A one-dimensional cluster A₃B with contact forces

The real line holds three bosons A of mass 1 and a fixed centre B. H = Σpᵢ²/2mᵢ + Σgᵢⱼδ(xᵢ − xⱼ) over six pairs (ħ = 1), where g(AA) = −1 and g(AB) = −1. Is A₃B stable, and where is the bottom E of its spectrum?

Decimal bounds, including those on the margin of stability, are rounded outwards (lower ones down, upper ones up). Percentages come from the printed bounds.

A pair of reduced mass μ has the cusp exp(−κ|x|), with κ = −μg: κ(AA) = 1 × 1/2 = 1/2 and κ(AB) = 1 × 1 = 1. So A₂ is bound at −½ × 1/2 × 1 = −1/4 and AB is bound at −½ × 1 × 1 = −1/2.

Share each particle's kinetic energy equally among its attractive pairs (three for A), which then have reduced masses μ(AA) = 3/2 and μ(AB) = 3. That gives E ≥ −Σμg²/2 = −27/4 = −6.7500.

Barta: E is at least the least Hψ/ψ of any positive ψ. The product ψ of the six cusps cancels every δ, and decays in each gap at the rate a = Σκ of the pairs spanning it. With vᵢ = −∂ᵢ ln ψ/mᵢ, the two orderings up to reflection have
ordering | a | v | Hψ/ψ = −Σ½mv² | probability
AAAB | 2, 3, 3 | −2, −1, 0, 0 | −2 − 1/2 = −5/2 | 2/5
AABA | 2, 3, 2 | −2, −1, 0, 2 | −2 − 1/2 − 2 = −9/2 | 3/5
The least value, in AABA, proves E ≥ −9/2 = −4.5000. The probabilities go as 1/Πa, and averaging gives E ≤ −37/10 = −3.7000.

The v need not be a gradient. Squaring ∂ᵢ + mᵢvᵢ proves E ≥ −max Σ½mv² whenever the separation speeds of two neighbours, before and after their exchange, add up to at least −2g: 2 for AA and 2 for AB. The centre B keeps v = 0. The optimum rounds to this, with v reversed and negated in mirror images.
ordering | v | Σ½mv²
AAAB | −2.37, −1.37, −0.37, 0 | 3.81535
AABA | −2, −1, 0, 1.63 | 3.82845
In AABA, for instance, AA has 2 × 1 = 2, AB has 1 + 1 = 2 with ABAA and BA has 1.63 + 0.37 = 2 with AAAB. Hence E ≥ −3.82845.

For an upper bound, let the rate in a gap depend freely on the two groups that it separates: a = 1.9 for A–A₂B, 3.5 for B–A₃ and 3.1 for A₂–AB.
ordering | probability | v | Σ½mv² | contacts Σga
AAAB | 0.3519 | −1.9, −1.2, −0.4, 0 | 2.605 | −1.9 − 3.1 − 3.5 = −8.5
AABA | 0.6481 | −1.9, −1.2, 0, 1.9 | 4.330 | −1.9 − 3.1 − 1.9 = −6.9
The unrounded entries give E ≤ −3.7399, and sums of 3, 8 and 24 such functions, with identical particles told apart and then symmetrized, give −3.7678, −3.7804 and −3.7839 (1.2 s).

Against E ≤ −3.7839, relative gaps are 78% for shared kinetic energy, 19% for Barta and 1.1% for the unrounded v, whose bound is −3.8248 (40 ms). Uncertified, the optimum's multipliers (and the trial state) give probability 0.717 (0.678) to AABA and 0.283 (0.322) to AAAB, while ⟨δ⟩ is 1.06 (1.04) for AA and 1.49 (1.49) for AB.

The same bound on the fragments gives thresholds of at least −1.6900 for A + A₂B, −1 for B + A₃ and −3/4 for A₂ + AB. So A₃B is stable, by at least 2.0939, or about 55% of |E|.